¹⁶O in the p1/2–s1/2–d5/2 shell model with a surface delta force

¹⁶O is modelled as two protons and two neutrons outside an inert ¹²C core, in the finite basis of the orbits 0p1/2, 1s1/2 and 0d5/2 at ε = 0, 3.1 and 3.9 MeV. They interact only through the surface delta force −4πA δ(Ω₁₂), with all radial integrals set to 1 and A = 1.5 MeV for pairs of isospin 0 and 1.2 MeV for isospin 1. Bound the ground-state energy E, the lowest of 311 levels.

After allowing for any numerical error, bounds are rounded outwards (lower ones down, upper ones up). Gaps come from the printed numbers, and each set of other percentages is rounded to sum to 100%.

Diagonal elements of the interaction V, in MeV:
p1/2–p1/2, J = 0, 1: −1.20, −1.50
p1/2–s1/2, J = 0, 1: −3.00, −2.00 (T = 0) and 0, −0.80 (T = 1)
p1/2–d5/2, J = 2, 3: −3.00, −1.71 (T = 0) and 0, −1.03 (T = 1)
s1/2–s1/2, J = 0, 1: −1.20, −1.50
s1/2–d5/2, J = 2, 3: −1.20, −3.00 (T = 0) and −1.44, 0 (T = 1)
d5/2–d5/2, J = 0…5: −3.60, −2.44, −0.82, −1.37, −0.34, −2.14
Between J = 0 pairs in p1/2, s1/2, d5/2, V ≈ [−1.20, −1.20, −2.08; −1.20, −1.20, −2.08; −2.08, −2.08, −3.60].

Average over all determinants of protons (p1/2)², neutrons (p1/2)². Pair counts times means of the unrounded V, isospin 0 then 1, are 3·(−1.500) + 3·(−1.200) for p1/2–p1/2. With Σε = 0, this centroid, which E can't exceed, is about −8.10.

H is the sum over 6 pairs of V + (ε₁ + ε₂)/3, whose lowest eigenvalues, with their (J, T), are at least −4.238 (0⁺, 1), −2.766 (1⁺, 0), −1.967 (0⁻, 0) and −1.925 (3⁺, 0). So E ≥ 6·(−4.238) ≥ −25.43. By Yang's bound one pair state holds at most 4·18/(2·20) = 9/5 pairs, so filling the multiplets gives E ≥ (27/5)·(−4.238) + (3/5)·(−2.766) ≥ −24.55.

Minimizing ⟨H⟩ over two-body density matrices that obey necessary conditions gives a lower bound. Coupled to good angular momentum, the matrix has 30 entries. D, Q and G require ⟨O†O⟩ ≥ 0 for O = aa, a†a† and a†a, and T1 and T2 require ⟨O†O + OO†⟩ ≥ 0 for a†a†a† and a†a†a, in blocks labelled by the rank, parity and isospin of O. Where a row's optimum clearly violates a block not yet imposed, one is named.
conditions | blocks, largest size | E ≥ | gap | violated eigenvalue | time
D | 16, 3 | −25.43 | 257% | G(1⁺, 0): −0.77 | 10 ms
DQ | 32, 3 | −25.43 | 257% | G(1⁺, 0): −0.77 | 30 ms
DG | 36, 3 | −13.95 | 21% | T2(1/2⁻, 1/2): −0.050 | 30 ms
DQG | 52, 3 | −13.95 | 21% | T2(1/2⁻, 1/2): −0.050 | 40 ms
+T1 | 75, 8 | −13.95 | 21% | T2(1/2⁻, 1/2): −0.050 | 80 ms
+T2 | 102, 24 | −13.28 | 6.8% | – | 0.2 s
From above, Hartree–Fock (80 ms) gives −8.09 and diagonalization in the better parity sector (167 states, 20 ms) gives −12.95. So −13.28 ≤ E ≤ −12.95 MeV, with the lower bound from the +T2 row, whose own certificate isn't printed. Gaps to that upper bound are shares of 4.85 MeV, the trial state's gain below the centroid.

In the trial state, the DQG certificate's squares make up its gap of 1.00 MeV (G 69%, D 31%). Of its 20 G blocks, these matter most. Listed, from unrounded values, are the lowest eigenvalue at the DQ optimum, the MeV lost if the block is dropped, its squares' value in the trial state, and the main transitions in its leading square.
block | eigenvalue | loss | value | transitions
(1⁺, 0) | −0.77 | 2.2 | 0.12 | 93% d5/2→d5/2, 7% p1/2→p1/2
(0⁺, 1) | 0.29 | 1.3 | 0.01 | 53% d5/2→d5/2, 26% s1/2→s1/2, 21% p1/2→p1/2
(3⁻, 0) | −0.46 | 1.1 | 0.25 | 78% d5/2→p1/2, 22% p1/2→d5/2
(1⁻, 0) | −0.50 | 0.39 | 0.13 | 73% s1/2→p1/2, 27% p1/2→s1/2
(2⁻, 0) | −0.46 | 0.12 | 0.05 | 89% d5/2→p1/2, 11% p1/2→d5/2
(1⁺, 1) | 0.00 | 0.053 | 0.11 | 49% d5/2→d5/2, 26% p1/2→p1/2, 25% s1/2→s1/2

The orbits' occupations (uncertified), and the number of pairs in the fullest J = 0 isotriplet, with I the total spin:
optimum | p1/2 | s1/2 | d5/2 | pairs | ⟨I²⟩
DQ | 1.54 | 0.69 | 1.77 | 6.00 | −34.3
DQG | 2.04 | 0.60 | 1.36 | 2.12 | 0.2
+T1 | 2.04 | 0.60 | 1.36 | 2.12 | 0.2
+T2 | 2.46 | 0.47 | 1.06 | 2.25 | 0.1
Hartree–Fock | 4.00 | 0 | 0 | 3.00 | 0
diagonalization | 2.62 | 0.44 | 0.95 | 2.27 | 0

Neighbouring nuclei, with the same H, have these two lower bounds and upper bound:
nucleus | DQG | +T2, proton number fixed exactly | E ≤
¹⁵O | −7.48 | −6.38 | −6.30
¹⁶O | −13.95 | −13.19 | −12.95
¹⁷O | −19.03 | −16.46 | −13.29
¹⁸O | −24.15 | −19.30 | −18.74
For ¹⁶O itself, fixing the proton number sharpens the result to E ≥ −13.19 MeV. Removing a neutron from ¹⁶O changes E by 6.57 to 6.89 MeV. E(¹⁵O) + E(¹⁷O) − 2E(¹⁶O) is between 3.06 and 6.79, so ¹⁶O lies below its neighbours' mean.